The 0–0 Franck–Condon factor for ³²S¹H⁻ → ³²S¹H

In the photodetachment of ³²S¹H⁻, each electronic state has a vibrational Hamiltonian H = −B d²/dρ² + V on ρ = r/rₑ > 0, where r is the bond length and z = 1 − 1/ρ. In cm⁻¹, for the reduced mass 0.97703 u, without rotation or electron spin:

³²S¹H⁻ (¹Σ⁺): rₑ = 1.345 Å, B = 9.538, V = 185800z² − 77000z³ − 190000z⁴ − 143000z⁵ + 880000z⁶, fitted to CCSD(T)/def2-TZVPPD energies from 1.08 to 1.90 Å.
³²S¹H (²Π): rₑ = 1.341 Å, B = 9.595, V = 192700z² − 66000z³ − 195000z⁴ − 180000z⁵ + 910000z⁶, fitted to CCSD(T)/def2-TZVPP energies from 1.07 to 1.92 Å.

Outside those ranges each V is only made to keep a single well. These rounded numbers define the problem. Use energy bounds to enclose q, the squared overlap in r of the two exact ground states. All claims are about this model, not about experiment.

Bounds, including any figure marked "at least", are rounded outwards (lower ones down, upper ones up), with Eckart's ε − L and α rounded up, and β − L down. Percentages, ratios and ⟨V⟩ (as ε less the kinetic energy) come from the printed numbers, but ε − L for several functions does not.

If a trial state has energy ε, and L ≤ E₀ and ε < β ≤ E₁, then Eckart's inequality limits its angle α from the ground state: sin²α ≤ (ε − L)/(β − L), in radians. A better L is Temple's, ε − σ²/(β − ε), where σ² is the energy variance. Kratzer's potential D(z − η)² supplies a first L, and β, through its levels D(1 − η)²(1 − g/n²), with g = D/B and n = v + ½ + √(g + ¼).

For ³²S¹H⁻, V ≥ 135650z² (g = 14222) gives L = 1132, and V ≥ 135000z² gives β = 3343. The state ρ^138.7 exp(−137.4ρ) has kinetic energy 9.538·137.4²/276.4 = 651.467 and ⟨V⟩ ≈ 665.378, so ε ≤ 1316.845. Then sin²α ≤ 185/2211, and α ≤ 0.294. Its energy variance is 1827, so Temple's bound is L = 1315.943, which gives sin²α ≤ 0.902/2027 and α ≤ 0.0211. On a grid, uncertified, α = 0.0058.

For ³²S¹H, V ≥ 144290z² (g = 15038) gives L = 1171, and V ≥ 144000z² gives β = 3464. The state ρ^141.26 exp(−140ρ) has kinetic energy 9.595·140²/281.52 = 668.024 and ⟨V⟩ ≈ 677.998, so ε ≤ 1346.022. Then sin²α ≤ 176/2293, and α ≤ 0.281. Its energy variance is 1294, so Temple's bound is L = 1345.410, which gives sin²α ≤ 0.612/2118 and α ≤ 0.0170. On a grid, uncertified, α = 0.0050.

In r the trial states decay as exp(−102.15613r) and exp(−104.39970r), and peak at 1.3577 and 1.3531 Å. With I(n, k) = Γ(n)/kⁿ their overlap is

I(280.96, 206.55583)/√(I(278.4, 204.31226)·I(283.52, 208.7994)) ≈ 0.99955 ≈ cos 0.03004.

Angles between states obey the triangle inequality, so with Temple's bounds the exact states are 0.03004 ± 0.0381 apart, and 0.9953 ≤ q ≤ 1.0000. The table's later rows mix in neighbouring powers of ρ, equally on both sides, and θ is the angle between the two trial states.

functions | L from | ε − L of ³²S¹H⁻ | α of ³²S¹H⁻ | ε − L of ³²S¹H | α of ³²S¹H | θ | q | width/0.9990898 | time
1 | Kratzer | 185 | 0.294 | 176 | 0.281 | 0.0300 | [0.67, 1.00] | 33% | –
1 | Temple | 0.902 | 0.0211 | 0.612 | 0.0170 | 0.03004 | [0.9953, 1.0000] | 0.47% | 5 ms
3 | Temple | 0.879 | 0.0209 | 0.626 | 0.0172 | 0.03034 | [0.9953, 1.0000] | 0.47% | 9 ms
5 | Temple | 0.00252 | 0.00112 | 0.00350 | 0.00129 | 0.030246 | [0.99893, 0.99923] | 0.030% | 10 ms
7 | Temple | 0.000220 | 0.000330 | 0.000166 | 0.000280 | 0.0302451 | [0.999048, 0.999123] | 0.0075% | 20 ms
9 | Temple | 2.65×10⁻⁶ | 3.62×10⁻⁵ | 2.33×10⁻⁶ | 3.32×10⁻⁵ | 0.03024511 | [0.9990813, 0.9990898] | 0.00085% | 30 ms

Three functions gain almost nothing over one. From 1 to 9 functions the sum of Temple's two gaps shrinks 300000-fold, but that of the angles, which go as their square roots, only 550-fold. In the last row ³²S¹H⁻ contributes 52% of the total. Harmonic states exp(−a(r − rₑ)²/2), with a₁ = 77.1524 and a₂ = 78.8063 Å⁻² and centres 0.004 Å apart, would give q = [2√(a₁a₂)/(a₁ + a₂)]·exp(−0.004²a₁a₂/(a₁ + a₂)) ≈ 0.999320, too high by at least 0.00023. Since q > ½, no other level of ³²S¹H can take a larger share than v = 0. The nine functions put the zero-point energies in [1316.6065, 1316.6066] and [1345.8474, 1345.8475], so it changes by an amount in [29.24080, 29.24100] cm⁻¹.

Gaps and ratios use the printed bounds unless stated. Intermediate decimals and uncertified values are each rounded from full precision.